Au⁶³⁺ with a weaker or stronger exclusion principle

Au⁶³⁺ (sulfur-like gold) has 16 electrons and a fixed nucleus, with H = Σᵢ(−½∇ᵢ² − 79/rᵢ) + W (continuum, nonrelativistic, atomic units), where W sums 1/rᵢⱼ over 120 pairs. Suppose that the electrons were fermions with g spin states: g = 2 is the real case, and g = 16 has the same lowest energy as bosons. Bound the lowest energy E(g) for g = 1, 2, 4, 6, 12 and 16.

Bounds on energies and on their ratios are rounded outwards (lower ones down, upper ones up). Gaps and percentages come from the printed numbers.

Without W, shell n holds gn² particles at −3120.5/n²:

g | shell populations | Σ 1/(2n²) | E(g) ≥
1 | 1, 4, 9, 2 | 25/16 | −9752
2 | 2, 8, 6 | 7/3 | −14563
4 | 4, 12 | 7/2 | −21844
6 | 6, 10 | 17/4 | −26525
12 | 12, 4 | 13/2 | −40567
16 | 16 | 8 | −49928

Smearing the 16 electrons to Gaussians of width s lowers their repulsion, and their difference from a screening charge (charges q shaped like exp(−r²/a²)) has a positive Coulomb energy. Dropping that square gives Onsager's inequality W ≥ Σᵢu(rᵢ) − D, with u(r) = maxₛ[Σq erf(r/√(a² + s²))/r − 1/(√(2π)s)] and D = ΣΣqq′/√(π(a² + a′²)). That leaves independent electrons, whose lowest levels we add up. This holds for every g, with g(2l + 1) places in each level of −½∇² − 79/r + u.

For g = 1, (q, a) = (1.1, 0.026), (3.4, 0.06), (8.5, 0.14), (3, 0.29) gives D ≤ 807.43 and, per electron, the lower bounds 1s −2969.28, 2s −664.55, 2p³ −657.01, 3s −269.68, 3p³ −265.74, 3d⁵ −258.20, 4s −144.21, 4p −142.27, so E(1) ≥ −8249.24 − 807.43 ≥ −9057. Hartree–Fock for 1s 2s 2p³ 3s 3p³ 3d⁵ 4s 4p gives E(1) ≤ −8987.

For g = 2, (q, a) = (1.8, 0.019), (6.7, 0.056), (7.4, 0.16) gives D ≤ 1177.80 (the unrounded sum of self-energies near 68.0, 320, 137 and cross terms near 230, 93.3, 330) and, per electron, the lower bounds 1s² −2901.04, 2s² −637.37, 2p⁶ −623.95, 3s² −261.17, 3p⁴ −255.86, so E(2) ≥ −12366.30 − 1177.80 ≥ −13545. Hartree–Fock for [Ne] 3s² 3p⁴ gives E(2) ≤ −13401.

For g = 4, (q, a) = (2.5, 0.014), (4.4, 0.039), (9, 0.078) gives D ≤ 1922.74 and, per electron, the lower bounds 1s⁴ −2799.88, 2s⁴ −601.52, 2p⁸ −581.03, so E(4) ≥ −18253.84 − 1922.74 ≥ −20177. Hartree–Fock for 1s⁴ 2s⁴ 2p⁸ gives E(4) ≤ −19906.

For g = 6, (q, a) = (2.9, 0.012), (3.8, 0.027), (9.2, 0.076) gives D ≤ 2238.48 and, per electron, the lower bounds 1s⁶ −2751.70, 2s⁶ −595.59, 2p⁴ −573.71, so E(6) ≥ −22378.58 − 2238.48 ≥ −24618. Hartree–Fock for 1s⁶ 2s⁶ 2p⁴ gives E(6) ≤ −24264.

For g = 12, (q, a) = (3.7, 0.01), (7.5, 0.021), (4.7, 0.074) gives D ≤ 3859.94 and, per electron, the lower bounds 1s¹² −2591.30, 2s⁴ −572.18, so E(12) ≥ −33384.32 − 3859.94 ≥ −37245. Hartree–Fock for 1s¹² 2s⁴ gives E(12) ≤ −36578.

For g = 16, (q, a) = (2.3, 0.0081), (8.7, 0.016), (5, 0.031) gives D ≤ 5540.57 (the unrounded sum of self-energies near 261, 1887, 322 and cross terms near 1259, 405, 1407) and, per electron, the lower bounds 1s¹⁶ −2473.97, so E(16) ≥ −39583.52 − 5540.57 ≥ −45125. Hartree–Fock for 1s¹⁶ gives E(16) ≤ −44203. By hand, 16 copies of exp(−ζr) with ζ = 79 − 5 × 15/16 = 74.3125 give −16ζ²/2 ≤ −44178.

Each gap, split by evaluating the steps in the determinant, against its exchange and self-interaction energy X (uncertified):

g | gap | gap/upper bound's size | smearing loss | dropped square | the rest | X | gap/X
1 | 70 | 0.78% | 27 | 42 | 1 | 133 | 0.53
2 | 144 | 1.1% | 66 | 76 | 2 | 162 | 0.89
4 | 271 | 1.4% | 128 | 141 | 2 | 212 | 1.3
6 | 354 | 1.5% | 165 | 186 | 3 | 228 | 1.6
12 | 667 | 1.8% | 300 | 363 | 4 | 308 | 2.2
16 | 922 | 2.1% | 406 | 510 | 6 | 368 | 2.5

Thomas–Fermi theory would make E proportional to g^(2/3), which ratios of the bounds can test.

g | (g/2)^(2/3) | E(g)/E(2), certified | that scaling is
1 | 0.630 | 0.663 to 0.676 | too small
4 | 1.587 | 1.469 to 1.506 | too large
6 | 2.080 | 1.791 to 1.838 | too large
12 | 3.302 | 2.700 to 2.780 | too large
16 | 4.000 | 3.263 to 3.368 | too large

So the exclusion principle costs Au⁶³⁺ between 30658 and 31724 hartree.